Casimir bounds for Fe₅ as a sulfide-bridged cubane with a dangling site

Sites 1, 2 are Fe²⁺ (s = 2); sites 3, 4, 5 are Fe³⁺ (s = 5/2). H = Σ J Sᵢ·Sⱼ over 7 bonds (model values, cm⁻¹):
J = 300 on 3–4, 4–5
J = 200 on 1–3, 1–4, 2–3, 2–4
J = 50 on 1–2
Bound E₀, the lowest of its 5400 energies, by splitting H into solvable pieces.

Bounds are rounded outwards (lower ones down, upper ones up). Gaps, the slack and its shares come from the printed numbers.

If H is a sum of pieces, E₀ is at least the sum of their lowest eigenvalues. S(A) sums the spins on the sites A, so S(A)² = Σ s(s+1) + 2Σ Sᵢ·Sⱼ. Two such spins of sizes a and b, coupled to c (written a ⊗ b → c), have S(A)·S(B) = [c(c+1) − a(a+1) − b(b+1)]/2. Images are under (1 2).

Minimizing each bond, E₀ ≥ −50×2×(2 + 1) − 4×200×2×(5/2 + 1) − 2×300×(5/2)×(5/2 + 1) = −11150. That would need S₄·S(1,2,3,5) = −2×7 − 2×8.75 = −31.5, below its minimum −25.

A star is a site with some of its neighbours. A linear program shares the couplings among stars:
  100 S₄·S(1,2,3,5) ≥ −100×(5/2)×(9 + 1) = −2500
  100 S₄·S(1,3,5) ≥ −100×(5/2)×(7 + 1) = −2000; likewise S₄·S(2,3,5)
  25 S₁·S(2,3) ≥ −25×2×(9/2 + 1) = −275; likewise S₂·S(1,3)
  175 S₃·S(1,2) ≥ −175×(5/2)×(4 + 1) = −2187.5
Pairs in several pieces get their full J: 2×25 = 50 on 1–2; 175 + 25 = 200 on 1–3; 2×100 = 200 on 1–4; 3×100 = 300 on 3–4, 4–5 (and pairs equivalent by symmetry). So E₀ ≥ −2500 − 2×2000 − 2×275 − 2187.5 = −9237.5. No weights do better: ⟨Sᵢ·Sⱼ⟩ = −4.75 on 1–2; −6.25 on 1–3, 2–3, 3–4; −5 on 1–4, 2–4; −8.75 on 4–5 obeys all such inequalities at this energy. But it makes S(1,2,3,4)² = 29.5 + 2×(−4.75 − 3×6.25 − 2×5) = −37.5, below its minimum 0.

Adding triangles and tetrahedra:
  50 S(1,2,3,4)² ≥ 0
  50 S(1,3,4)² ≥ 0; likewise S(2,3,4)²
  −50 S₁·S₂ ≥ −50×2×2 = −200
  300 S₄·S₅ ≥ −300×(5/2)×(5/2 + 1) = −2625
Pairs in several pieces get their full J: 100 − 50 = 50 on 1–2; 2×100 = 200 on 1–3, 1–4; 3×100 = 300 on 3–4 (and pairs equivalent by symmetry). Subtract the squares' s(s+1) terms, 200×6 + 300×8.75 = 3825. So E₀ ≥ −200 − 2625 − 3825 = −6650. Bicliques such as S(1,2)·S(3,4) gain nothing.

S(A)², S(B)² and S(A)·S(B) commute, so mixed pieces are solvable too, bonded or not:
  100 S₄·S(1,2,3,5) + 25 S(1,2,3,5)² is least at 5/2 ⊗ 5 → 5/2: 100×(−15) + 25×30 = −750
  100 S₄·S(1,3,5) + 25 S(1,3,5)² is least at 5/2 ⊗ 5 → 5/2: 100×(−15) + 25×30 = −750 [2 images]
  −50 S₅·S(1,2,3) + 25 S(1,2,3)² is least at 5/2 ⊗ 5/2 → 5: −50×6.25 + 25×8.75 = −93.75
  −50 S₅·S(1,3) + 25 S(1,3)² is least at 5/2 ⊗ 5/2 → 5: −50×6.25 + 25×8.75 = −93.75 [2 images]
  −50 S₁·S₂ ≥ −50×2×2 = −200
Pairs in several pieces get their full J: 2×50 − 50 = 50 on 1–2; 4×50 = 200 on 1–3; 2×100 = 200 on 1–4; 2×50 − 2×50 = 0 on 1–5; 3×100 = 300 on 3–4, 4–5; 3×50 − 3×50 = 0 on 3–5 (and pairs equivalent by symmetry). Subtract the squares' s(s+1) terms, 225×8.75 + 200×6 = 3168.75. So E₀ ≥ −750 − 2×750 − 93.75 − 2×93.75 − 200 − 3168.75 = −5900.

Any state's mean energy bounds E₀ from above. A collinear state with 2, 4 down frustrates 1–3, 2–4 and gives −2×1875 − 2×1000 − 200 + 2×1000 = −3950. In a coupled state Sᵢ acts as gᵢS(A) (projection theorem), with g = 1 at first. Joining A to B adds the energy K times the product S(A)·S(B), where K = Σ J gᵢgⱼ over the bonds between them:
  Align S(1,2) to 4: g = 1/2, inner bonds 50×4 = 200.
  S(1,2) with S₃, 4 ⊗ 5/2 → 7/2: product (15.75 − 20 − 8.75)/2 = −6.5, K = 2×200×(1/2) = 200, energy −1300; g scales by (20 − 6.5)/15.75 = 6/7 and 1/7.
  S(1,2,3) with S₅, 7/2 ⊗ 5/2 → 6: product (42 − 15.75 − 8.75)/2 = 8.75, K = 0, energy 0; g scales by (15.75 + 8.75)/42 = 7/12 and 5/12.
  S(1,2,3,5) with S₄, 6 ⊗ 5/2 → 7/2: product (15.75 − 42 − 8.75)/2 = −17.5, K = 2×200×(1/4) + 300×(1/12) + 300×(5/12) = 250, energy −4375.
So E₀ ≤ 200 − 1300 − 4375 = −5475, with S = 7/2.

method | certified E₀ | relative gap to −5617.2
7 bonds | ≥ −11150.0 | 98.5%
+ 23 stars | ≥ −9237.5 | 64%
+ 5 triangles and tetrahedra | ≥ −6650.0 | 18%
+ 3 bicliques | ≥ −6650.0 | 18%
7 pieces as above | ≥ −5900.0 | 5.0%
SDP, ⟨O†O⟩ ≥ 0 for O linear in the spins (7 moments, <0.1 s) | ≥ −6550.1 | 17%
SDP, O quadratic (41 moments, <0.1 s) | ≥ −5661.1 | 0.78%
collinear | ≤ −3950.0 | 30%
coupled | ≤ −5475.0 | 2.5%
diagonalization (blocks ≤ 95, <0.1 s) | −5617.3 to −5617.2 | 0

Uncertified ⟨Sᵢ·Sⱼ⟩, averaged over images, in the ground state (coupled state in brackets): 4.00 (4.00) on 1–2, −4.91 (−3.25) on 1–3, −2.24 (−4.38) on 1–4, −2.04 (−1.46) on 3–4, −7.81 (−7.29) on 4–5. The last split's slack, −5617.2 + 5900 = 282.8, divides among its pieces by how far their means in that state (from unrounded correlations) exceed their minima:
piece | mean | minimum | share with images
100 S₄·S(1,3,5) + 25 S(1,3,5)² | −681.5 | −750 | 48%
−50 S₅·S(1,3) + 25 S(1,3)² | −63 | −93.75 | 22%
−50 S₅·S(1,2,3) + 25 S(1,2,3)² | −43 | −93.75 | 18%
100 S₄·S(1,2,3,5) + 25 S(1,2,3,5)² | −717 | −750 | 12%
−50 S₁·S₂ | −200 | −200 | 0%

Diagonalization finds S = 5/2 for the ground state, not the coupled state's 7/2. It puts other total spins, led by 7/2, above −5607.7, so at least 9.5 cm⁻¹ higher.